Order of two Bloch levels at k = (0, 1) in a centred rectangular lattice with plane group c2mm

A particle in the infinite continuum has H = −∇² + V, with

V = 2.5 C₁ + 0.8 C₂
C₁ = cos x cos y
C₂ = cos x cos 3y

The coordinates are the phases bᵢ·r of the conventional cell's reciprocal basis, so ∇² = ∂x² + 0.75∂y², with energies in units of ħ²b₁²/2m. Reciprocal vectors G = (h, j) have integer entries with h + j even, and |G|² = h² + 0.75j².

At Bloch vector k = (0, 1), sector A is even under (x, y) → (−x, y), and odd under (x, −y). Sector B is even under (−x, y) and (x, −y). Bound their lowest levels, E_A and E_B, and Δ = E_B − E_A.

Bounds are rounded outwards (lower ones down, upper ones up). Percentages and bounds on Δ come from the printed numbers.

Term by term, V ≥ v = −(2.5×1 + 0.8×1) = −3.3.

Sector A has symmetrized waves of kinetic energy 0.75, 4, 4.75, …, of which eight are needed.

function | kinetic energy t | mean square
f₁ = sin y | 0.75 | 1/2
f₂ = cos x sin 2y | 4 | 1/4
f₃ = cos 2x sin y | 4.75 | 1/4
f₄ = sin 3y | 6.75 | 1/2
f₅ = cos 2x sin 3y | 10.75 | 1/4
f₆ = cos x sin 4y | 13 | 1/4
f₇ = sin 5y | 18.75 | 1/2
f₈ = cos 2x sin 5y | 22.75 | 1/4

C₁f₁ = (1/2) f₂
C₂f₁ = −(1/2) f₂ + (1/2) f₆
Vf₁ = 0.85 f₂ + 0.4 f₆
C₁f₂ = (1/4) f₁ + (1/4) f₃ + (1/4) f₄ + (1/4) f₅
C₂f₂ = −(1/4) f₁ − (1/4) f₃ + (1/4) f₇ + (1/4) f₈
Vf₂ = 0.425 f₁ + 0.425 f₃ + 0.625 f₄ + 0.625 f₅ + 0.2 f₇ + 0.2 f₈

So f₁ has energy θ = 0.75, and squared couplings (after normalization) w₂ = 0.85²/2 = 0.36125 and w₆ = 0.4²/2 = 0.08. Orthogonal to f₁ and f₂, H ≥ t + v ≥ 4.75 − 3.3 = 1.45. So E = 0.613 is a lower bound if the Schur complement of H − E on f₁ and f₂ is nonnegative. Each other function lowers that by at most the product of its couplings over t + v − E, which leaves 1/2 × [[a, b], [b, c]], with
a = 0.137 − 0.08/9.087 ≥ 0.1281
c = 1.6935 − 0.0903125/0.837 − 0.390625/2.837 − 0.1953125/6.837 − 0.04/14.837 − 0.02/18.837 ≥ 1.4155
b = 0.425
As a > 0 and ac ≥ b², E_A ≥ 0.613. From above, f₁ + u f₂ has energy (0.75 + 0.85 u + 2 u²)/(1 + 0.5 u²), and u = −0.25 gives E_A ≤ 0.643.

Sector B starts at t = 0.75, 1, 4, …, of which seven are needed.

function | t | mean square
g₁ = cos y | 0.75 | 1/2
g₂ = cos x | 1 | 1/2
g₃ = cos x cos 2y | 4 | 1/4
g₄ = cos 2x cos y | 4.75 | 1/4
g₅ = cos 3y | 6.75 | 1/2
g₆ = cos 2x cos 3y | 10.75 | 1/4
g₇ = cos x cos 4y | 13 | 1/4

C₁g₁ = (1/2) g₂ + (1/2) g₃
C₂g₁ = (1/2) g₃ + (1/2) g₇
Vg₁ = 1.25 g₂ + 1.65 g₃ + 0.4 g₇
C₁g₂ = (1/2) g₁ + (1/2) g₄
C₂g₂ = (1/2) g₅ + (1/2) g₆
Vg₂ = 1.25 g₁ + 1.25 g₄ + 0.4 g₅ + 0.4 g₆

Here θ = 0.75, and w₂ = 1.25² = 1.5625, w₃ = 1.65²/2 = 1.36125 and w₇ = 0.4²/2 = 0.08. Keeping g₁ and g₂, with E = −1.01 below 4 − 3.3:
a = 1.76 − 1.36125/1.71 − 0.08/10.71 ≥ 0.956
c = 2.01 − 0.78125/2.46 − 0.16/4.46 − 0.08/8.46 ≥ 1.647
b = 1.25
As a > 0 and ac ≥ b², E_B ≥ −1.01. From above, g₁ + u g₂ has energy (0.75 + 2.5 u + u²)/(1 + u²), and u = −0.9 gives E_B ≤ −0.38.

So far −1.653 ≤ Δ ≤ −0.993, which already puts B lower. Now let P project on a sector's n functions of least kinetic energy, listed above or not. Ritz's upper bound ignores the rest. Schur's lower bound keeps the couplings to them, but lowers V to −3.3 among them. Aronszajn's lowers W = V + 3.3 ≥ 0 to WP(PWP)⁻¹PW, and also bounds the second level, which Temple's inequality needs.

sector | n | Ritz (upper) | Schur | Aronszajn | Temple | (upper − best lower)/splitting | time
A | 1 | 0.75 | 0.11 | 0.17 | 0.04 | 44% | 3 ms
A | 3 | 0.642 | 0.620 | 0.621 | 0.589 | 1.6% | 3 ms
A | 7 | 0.62743 | 0.62686 | 0.62688 | 0.62442 | 0.042% | 3 ms
A | 16 | 0.6269574 | 0.6269544 | 0.6269544 | 0.6269240 | 0.00023% | 3 ms
B | 1 | 0.75 | −2.80 | −2.34 | no bound | 234% | 2 ms
B | 3 | −0.55 | −0.87 | −0.78 | −0.96 | 17% | 2 ms
B | 7 | −0.686 | −0.699 | −0.698 | −0.735 | 0.91% | 3 ms
B | 17 | −0.6957300 | −0.6957348 | −0.6957347 | −0.6957956 | 0.00036% | 3 ms

Hence −1.3226921 ≤ Δ ≤ −1.3226844, and B is lower. Among all the levels at this k (uncertified), E_A is band 2 and E_B is band 1.

First-order perturbation theory gives Δ = 0, missing the splitting. Second order gives 0.75 − 0.36125/3.25 − 0.08/12.25 ≈ 0.63232 for A, which is provably too high, by about 0.41% of |Δ|. For B it gives 0.75 − 1.5625/0.25 − 1.36125/3.25 − 0.08/12.25 ≈ −5.92538, which is provably too low, by about 395% of |Δ|.

Against E_B ≈ −0.69573, at n = 7 the Ritz value, −0.68681, is 0.00892 too high and the Schur bound, −0.69826, is 0.00253 too low. The omitted part of the state has mean kinetic energy 13 and mean potential −0.5 (uncertified), where the bound assumes −3.3. Giving every omitted function the least of their kinetic energies, 12, makes the Schur bound −0.69970, which multiplies its error by 1.6.